Replacing the long-range repulsion in a 12-dot piece of the triangular lattice by a short-range lower bound

The dots, with one orbital each, lie on a triangular grid:

   1
 2   3   4       5   6
       7   8   9  10
            11  12

The 19 nearest-neighbour bonds are 1–2–3–4, 5–6, 7–8–9–10, 11–12, 1–3, 3–7, 4–7, 4–8, 5–9, 5–10, 6–10, 8–11, 9–11, 9–12 and 10–12. The Hamiltonian is H = −t Σ hᵢⱼ + U Σ nᵢ↑nᵢ↓ + Σ Vᵢⱼnᵢnⱼ, where hᵢⱼ = Σσ (c†ᵢσ cⱼσ + h.c.) hops along a bond. Here t = 1 and U = 4, so energies are in units of t. The last sum has each pair of dots once. At r spacings apart, Vᵢⱼ is 1.6/r rounded to 0.01.

E₀ is the lowest energy of this finite extended Hubbard model with three electrons. How much of the repulsion can a short-range model keep, while staying below it as an operator?

Bounds are rounded outwards (lower ones down, upper ones up), and the uniform repulsion W is rounded down. Errors come from the printed numbers.

Up to one-body terms the repulsion is ½Σᵢⱼ Vᵢⱼnᵢnⱼ, with Vᵢᵢ = U. Some of its rows are:
dot 1: 4.00, 1.60, 1.60, 0.92, 0.44, 0.35, 0.80, 0.60, 0.46, 0.37, 0.44, 0.37
dot 2: 1.60, 4.00, 1.60, 0.80, 0.40, 0.32, 0.92, 0.60, 0.44, 0.35, 0.46, 0.37
dot 3: 1.60, 1.60, 4.00, 1.60, 0.53, 0.40, 1.60, 0.92, 0.60, 0.44, 0.60, 0.46
dot 4: 0.92, 0.80, 1.60, 4.00, 0.80, 0.53, 1.60, 1.60, 0.92, 0.60, 0.80, 0.60
dot 5: 0.44, 0.40, 0.53, 0.80, 4.00, 1.60, 0.60, 0.92, 1.60, 1.60, 0.80, 0.92
dot 6: 0.35, 0.32, 0.40, 0.53, 1.60, 4.00, 0.44, 0.60, 0.92, 1.60, 0.60, 0.80

Put xᵢ = nᵢ − ρᵢ, with ρ = (0.18, 0.2, 0.35, 0.16, 0.25, 0.17, 0.17, 0.22, 0.42, 0.37, 0.24, 0.27) rounded from the density of H's numerical ground state and adjusted so that Σxᵢ = 0; all eigenvalues below are on such neutral vectors. If V − W is positive semidefinite on them, dropping ½x·(V − W)x can only lower the energy. This is Onsager's argument, and it leaves the repulsion W and a one-body potential. The simpler model's ground state, tried in the full H, also gives an upper bound. A uniform on-site W can be as large as V's least eigenvalue, 1.771, whose charge pattern is (0.08, 0.08, −0.38, 0.30, −0.23, 0.10, 0.29, −0.58, 0.43, −0.02, 0.17, −0.24). With W = 1.77, the dropped term's mean in H's numerical ground state is spread over V's eigenvectors as follows.

eigenvalue v | ⟨x²⟩ along it | ½(v − 1.77)⟨x²⟩
1.771 | 0.2623 | 0.0001
1.911 | 0.2954 | 0.021
2.032 | 0.2885 | 0.038
2.248 | 0.2642 | 0.063
2.268 | 0.1831 | 0.046
2.478 | 0.1941 | 0.069
2.660 | 0.2159 | 0.096
2.845 | 0.2502 | 0.134
3.882 | 0.1840 | 0.194
4.814 | 0.1525 | 0.232
7.075 | 0.0507 | 0.134

A small semidefinite program then chooses, for each of three ranges, a W that is positive semidefinite on neutral vectors and makes that mean nearly least, and V − W ⪰ 0 is checked exactly after rounding. The longest-ranged W is not shown. The table has each entry where some W isn't 0.

dot or pair | V | W on-site | W up to one bond
1 | 4.00 | 2.32 | 3.23
2 | 4.00 | 2.34 | 3.27
3 | 4.00 | 1.73 | 2.88
4 | 4.00 | 2.02 | 2.55
5 | 4.00 | 2.02 | 3.09
6 | 4.00 | 1.98 | 3.33
7 | 4.00 | 2.11 | 2.52
8 | 4.00 | 1.39 | 2.61
9 | 4.00 | 1.72 | 2.45
10 | 4.00 | 1.89 | 3.02
11 | 4.00 | 2.00 | 2.81
12 | 4.00 | 1.86 | 2.83
1–2 | 1.60 | 0 | 0.94
1–3 | 1.60 | 0 | 0.76
2–3 | 1.60 | 0 | 0.77
3–4 | 1.60 | 0 | 0.47
3–7 | 1.60 | 0 | 0.47
4–7 | 1.60 | 0 | 0.42
4–8 | 1.60 | 0 | 0.42
5–6 | 1.60 | 0 | 0.91
5–9 | 1.60 | 0 | 0.46
5–10 | 1.60 | 0 | 0.76
6–10 | 1.60 | 0 | 0.87
7–8 | 1.60 | 0 | 0.48
8–9 | 1.60 | 0 | 0.38
8–11 | 1.60 | 0 | 0.56
9–10 | 1.60 | 0 | 0.44
9–11 | 1.60 | 0 | 0.40
9–12 | 1.60 | 0 | 0.33
10–12 | 1.60 | 0 | 0.57
11–12 | 1.60 | 0 | 0.59

Each interacting model's energy is certified by Cholesky factorization in every spin sector, in about 0.04 s. The best determinant found gives −6.692, which is 0.145 above the last row's upper bound. Errors are measured from that bound, as shares of this correlation energy.

W | largest eigenvalue of V − W | dropped term's mean in H's state | Σ⟨nᵢ↑nᵢ↓⟩ in the simpler model | E₀ ≥ | E₀ ≤ | lower bound's error
none (Hartree) | 7.08 | 3.099 | 0.18 | −10.218 | −6.330 | 2332%
uniform on-site | 5.31 | 1.027 | 0.11 | −7.965 | −6.670 | 778%
on-site | 5.08 | 0.855 | 0.11 | −7.779 | −6.707 | 650%
up to one bond | 2.43 | 0.224 | 0.09 | −7.078 | −6.816 | 166%
up to two bonds | 0.34 | 0.075 | 0.09 | −6.914 | −6.837 | 53%
all of V | 0.00 | 0.000 | 0.09 | −6.838 | −6.837 | –

Cutting V off in the fluctuations x, while keeping the one-body potential, isn't safe. Taking U alone or U and the bonds' Vᵢⱼ as W leaves least eigenvalues of −2.23 and −2.42 in V − W, and gives energies of about −5.298 and −6.585, both above E₀.